Randomly cut springs in a harmonic breathing pyrochlore lattice: the zero-point energy

Atoms of mass 1 on the infinite breathing pyrochlore lattice (up and down tetrahedra share corners) have one displacement x each. A site has 3 up bonds and 3 down bonds. A bond costs ½K(x_i − x_j)², with K = 1 (up) and 3 (down). Independently, with probability 1/2, each down bond is removed.
Bound the quantum ground-state energy per atom, e, with ħ = 1.

Bounds and ranges, including those in percent, are rounded outwards (lower ends down, upper ends up). Gaps and other percentages come from the printed bounds.

Let ξ = 1 or 0 be the factor on a down bond's stiffness, so that ξ_k = ⟨ξᵏ⟩ = 1/2 for every k ≥ 1. With D the force-constant matrix in mass-weighted coordinates, e = ½ tr √D per atom. This is 1.65884 to 1.65888 if every ξ = 1, and 0.74999 to 0.75001 if every ξ = 0. It is jointly concave in the ξ's and, as a trace norm, jointly convex in their square roots. By Jensen's inequality, the uniform crystal with ξ = 1/2 gives e ≤ 1.326, and that with ξ = 1/4 = ⟨√ξ⟩² gives e ≥ 1.110. Raising one ξ lowers D^(−1/2), and with it the slope of e in any other, so e is also concave in the probability. Two pure domains thus give e ≥ 1/2 × 1.65884 + 1/2 × 0.74999 ≥ 1.204.

At most μ₀ = 1 mode per atom can have ω > 0. The moments μ_k = tr Dᵏ per atom are sums over closed walks on the springs. Staying on one has the weight K(1/m_i + 1/m_j), and stepping to another at the same atom ±K/m. Using one down bond j times brings a factor ξ_j:
μ₁ = 3 + 9ξ₁ = 15/2
μ₂ = 12 + 54ξ₁ + 54ξ₂ + 54ξ₁² = 159/2
μ₃ = 48 + 324ξ₁ + 486ξ₂ + 486ξ₁² + 324ξ₃ + 972ξ₁ξ₂ = 1959/2
μ₄ = 192 + 1728ξ₁ + 3564ξ₂ + 4050ξ₁² + 3888ξ₃ + 11664ξ₁ξ₂ + 1944ξ₄ + 7776ξ₁ξ₃ + 4374ξ₂² + 2916ξ₁²ξ₂ − 1458ξ₁⁴ = 103947/8

Now 2e sums ω over the modes, and μ_k sums ω²ᵏ. By Hölder's inequality, e ≤ ½√(μ₀μ₁) ≤ 1.3694 and e ≥ ½√(μ₁³/μ₂) ≥ 1.1518. Polynomials that are nonnegative for ω ≥ 0 and have no odd power beyond ω, summed over the modes, do better:
(ω − 2)²(ω − 3.5)²(ω² + 11ω + 37.25) = ω⁶ − 39.5ω⁴ + 850.3125ω² − 2329.25ω + 1825.25 ≥ 0, so 4658.5e ≤ 1825.25μ₀ + 850.3125μ₁ − 39.5μ₂ + μ₃, or e ≤ 1.2970.
ω(ω − 2)²(ω − 4)²(11ω³ + 132ω² + 556ω + 864) = 11ω⁸ − 456ω⁶ + 6576ω⁴ − 47360ω² + 55296ω ≥ 0, so 110592e ≥ 47360μ₁ − 6576μ₂ + 456μ₃ − 11μ₄, or e ≥ 1.2309.

Such polynomials with n double roots need the moments up to μ_2n, and the best roots are Gauss nodes. The moments are exact, from an expansion in the fluctuations of ξ with the listed number of terms.
n | μ_2n/μ_(2n−1) | terms | e ≥ | e ≤ | gap/upper bound | seconds from n − 1 to n
2 | 13.3 | 88 | 1.250 | 1.297 | 3.6% | 0.004
3 | 14.2 | 593 | 1.2714 | 1.2878 | 1.3% | 0.008
4 | 14.6 | 3641 | 1.2782 | 1.2855 | 0.57% | 0.03
5 | 14.9 | 22410 | 1.2812 | 1.2847 | 0.27% | 0.1
6 | 15.1 | 134373 | 1.28243 | 1.28437 | 0.15% | 1
7 | 15.2 | 806052 | 1.28307 | 1.28423 | 0.090% | 5
In all, 1.28307 ≤ e ≤ 1.28423.

The random mixture lies 6.52% to 6.63% above two pure domains. At other probabilities, with n = 6:
probability | μ₁ | μ₂ | e ≥ | e ≤ | excess over domains
0.1 | 11.1 | 152.94 | 1.59032 | 1.59108 | 1.42% to 1.48%
0.25 | 9.75 | 123.375 | 1.48215 | 1.48315 | 3.52% to 3.60%
0.75 | 5.25 | 42.375 | 1.0486 | 1.0552 | 7.3% to 8.0%
0.9 | 3.9 | 23.34 | 0.8805 | 0.8934 | 4.7% to 6.3%